Casimir bounds for a Heisenberg magnet on a square pyramid

Site i has spin sᵢ and spin vector Sᵢ (ħ = 1). Enclose the lowest eigenvalue E₀ of
  (a) H = S₁·S₂ + 3S₁·S₄ + S₁·S₅ + S₂·S₃ + 3S₂·S₅ + 3S₃·S₄ + S₃·S₅ + S₄·S₅, with all spins 1
  (b) H = 2S₁·S₂ + S₁·S₄ + 2S₁·S₅ + 2S₂·S₃ + S₂·S₅ + 2S₃·S₄ + S₃·S₅ + 2S₄·S₅, with all spins 3/2

(a) Giving each term its own lowest eigenvalue, E₀ ≥ −28. Larger blocks can do better, and the addition of angular momenta solves some of them.

If the spins of two groups of sites add up to p ≥ q, the scalar product of their spin vectors is at least −q(p + 1). Allowing stars (a site with some of its neighbours), write H as the sum of the left sides in
  S₂·S₅ ≥ −1·2 = −2
  S₂·(S₁ + S₃ + S₅) ≥ −1·4 = −4
  3S₄·(S₁ + S₃) ≥ −3·1·3 = −9
  S₅·(S₁ + S₂ + S₃ + S₄) ≥ −1·5 = −5
The shared terms add up: 1 + 1 + 1 = 3 for S₂·S₅. So E₀ ≥ −20.

Over all pairs of a group with total spin S, Σ Sᵢ·Sⱼ = [S(S+1) − Σ sᵢ(sᵢ+1)]/2. Allowing fully connected groups, write H as the sum of the left sides in
  S₂·S₅ ≥ −2
  2S₄·(S₁ + S₃) ≥ −2·1·3 = −6
  S₄·(S₁ + S₃ + S₅) ≥ −4
  S₁·S₂ + S₁·S₅ + S₂·S₅ ≥ (0 − 3·2)/2 = −3
  S₂·S₃ + S₂·S₅ + S₃·S₅ ≥ −3
Here 1 + 1 + 1 = 3 for S₂·S₅; 2 + 1 = 3 for S₁·S₄, S₃·S₄. So E₀ ≥ −18. Allowing bipartite blocks (two groups with every bond between them) gains nothing.

For an upper bound, take the state with
  S₄ and S₁ + S₃ (spin 2) coupled to spin 1 up, with scalar product −3 and ⟨S₁ᶻ⟩ = ⟨S₃ᶻ⟩ = 3/4, ⟨S₄ᶻ⟩ = −1/2
  the singlet S₂·S₅ = −2
In a group of sites at its largest spin p, Sᵢ acts as sᵢ/p times the group's spin, and an inner bond gives sᵢsⱼ. The moments follow from a rule: if spins p and q are coupled to total spin S with Sᶻ = S, the first has the mean z component [S(S+1) + p(p+1) − q(q+1)]/(2S + 2). A bond between separate factors of the state gives ⟨Sᵢᶻ⟩⟨Sⱼᶻ⟩. This gives ⟨H⟩ = 3·(−3/2) + 3·(−2) + 3·(−3/2) = −15.

Hence −18 ≤ E₀ ≤ −15, a gap of 20% of the trial energy's depth below the spectrum's mean (at 0). Numerically (uncertified) E₀ ≈ −15.2869, so the lower bound has 90% of the slack.

(b) Term by term, E₀ ≥ −195/4.

Allowing stars, write H as the sum of the left sides in
  S₁·(S₂ + S₄ + S₅) ≥ −(3/2)·(11/2) = −33/4
  S₂·(S₁ + S₃) ≥ −(3/2)·4 = −6
  S₃·(S₂ + S₄) ≥ −6
  S₄·(S₃ + S₅) ≥ −6
  S₅·(S₁ + S₂ + S₃ + S₄) ≥ −(3/2)·7 = −21/2
Here 1 + 1 = 2 for S₁·S₂, S₁·S₅, S₂·S₃, S₃·S₄, S₄·S₅. So E₀ ≥ −147/4 = −36.75.

Allowing fully connected groups, write H as the sum of the left sides in
  S₂·(S₁ + S₃) ≥ −6
  S₃·(S₂ + S₄) ≥ −6
  S₁·S₂ + S₁·S₅ + S₂·S₅ ≥ (3/4 − 3·(15/4))/2 = −21/4
  S₁·S₄ + S₁·S₅ + S₄·S₅ ≥ −21/4
  S₃·S₄ + S₃·S₅ + S₄·S₅ ≥ −21/4
Here 1 + 1 = 2 for S₁·S₂, S₂·S₃, S₃·S₄, S₁·S₅, S₄·S₅. So E₀ ≥ −111/4 = −27.75. Allowing bipartite blocks gains nothing.

For an upper bound, take the state with
  S₂ + S₄ (spin 3) and S₁ + S₃ (spin 3) coupled to spin 0, with scalar product −12
  S₅ᶻ = 3/2
This gives ⟨H⟩ = 2·(−3) − 3 + 2·(−3) + 2·(−3) = −21.

Hence −27.75 ≤ E₀ ≤ −21, a gap of 32% of the trial energy's depth below the spectrum's mean (at 0). Numerically E₀ ≈ −24.3187, so the lower bound has 51% of the slack.